Delsarte–Yudin bounds for 26 particles on the sphere S²³ with the long-range repulsion −r

N = 26 classical particles lie on the unit sphere in ℝ²⁴, and r is the chord between two. The energy E sums −r over all 325 pairs, and E₀ is its minimum.

Bounds are rounded outwards (lower ones down, upper ones up). Gaps come from the printed bounds.

With t = x·y = 1 − r²/2, a pair has f(t) = −(2 − 2t)^(1/2). The zonal polynomials of S²³ are P₁ = t, P₂ = (24t² − 1)/23, P₃ = (26t³ − 3t)/23, P₄ = (728t⁴ − 156t² + 3)/575, … By the addition theorem, each structure factor S_k = 1 + (1/13) Σ_pairs P_k(t) is a sum of squares. For h = Σ c_k P_k,
E = 338 c₀ − 13 h(1) + Σ_pairs (f − h) + 13 Σ_(k≥1) c_k S_k,
so E₀ ≥ 338 c₀ − 13 h(1) if h ≤ f and c₁, c₂, … ≥ 0.

Where should h touch f? The uniform moments are ⟨t^j⟩ = 0, 1/24, 0, … If S₁ to S_m vanished, a particle's 25 partners would have Σ t^j = 26⟨t^j⟩ − 1 = −1, 1/12, −1, … up to j = m. Rule m, the Gauss or Radau quadrature for these sums, puts w partners at each root t of a polynomial. As f's derivatives are nonnegative, its Hermite interpolant there is an h ≤ f. Each has c_k ≥ 0, and proves E₀ ≥ 13 Σ w f. The last column is the rule's own 1 + Σ w P_(m+1)(t), which no real configuration can make negative. All entries are calculated from the unrounded t and w.
m | polynomial | t (w) | f(t) | lower bound | S_(m+1)
1 | 25t + 1 | −1/25 (25) | −1.442 | −468.7217 | −0.045
2 | (t + 1)(288t + 11) | −1 (0.05), −0.038 (24.95) | −2.000, −1.441 | −468.6557 | 1.1
At m = 3, 12t² + 276t + 11 has a root outside (−1, 1). Rule 2 has S₄ = 1.2, S₅ = 0.93, S₆ = 1.0, S₇ = 0.96, S₈ = 1.1, and nothing negative up to k = 14, so by duality those degrees add nothing.

For an explicit h of degree 2, round the nodes to −1, −0.05, −0.05 (doubled where h is tangent). Calculated unrounded and shown to 7 decimals, f's divided differences are
order 0: −2, −1.4491377, −1.4491377
order 1: 0.5798551, 0.6900656
order 2: 0.116011
h = −2 + 0.5798551(t + 1) + 0.116011(t + 1)(t + 0.05)
= −1.4143444 + 0.7016667t + 0.116011t²
= −1.4095106 + 0.7016667 P₁ + 0.1111772 P₂.
Here f − h = (t + 1)(t + 0.05)² f⁽³⁾(ξ)/6 ≥ 0, h(1) = −0.5966667 and E₀ ≥ −468.658.

The best of 1000 numerical descents has, numerically, the same distances around every particle. Its pairs lie at t = −1/12 (×156), 0 (×169), where f = −1.472, −1.414. Its verified energy gives −468.6557 ≤ E₀ ≤ −468.6278. Random positions average −457.13, so the correlation energy (the amount that the upper bound saves) is 11.50. Relative to the correlation energy, the gap is 0.82% at degree 1 and 0.24% at 2.

Of the remaining gap of 0.0279, Σ (f − h) supplies over 99.9% (all shares are uncertified, and from unrounded values). Here the trial's pairs are assigned to the relaxed optimum's nearest shell in t:
r | partners, relaxed | partners, trial | share of gap
1.441 | 25.0 | 25 | over 99.9%
2.000 | 0.047 | 0 | 0%
The S_k supply under 0.1%. Forbidding P_k at degree 2 adds the last column to the relative gap. A 0 means zero within the solvers' tolerance.
k | c_k | loss
1 | 0.703 | 1600%
2 | 0.112 | 0.57%
In every row, the relaxed S_k, trial S_k and share of gap are 0.

No slack term can exceed the gap, so a ground state has every r ≥ 1.03 (by interval bounds on the last f − h; the trial's least is 1.414) and S₁ ≤ 0.0279/(13c₁) ≤ 0.0031, or |Σx| ≤ 0.29.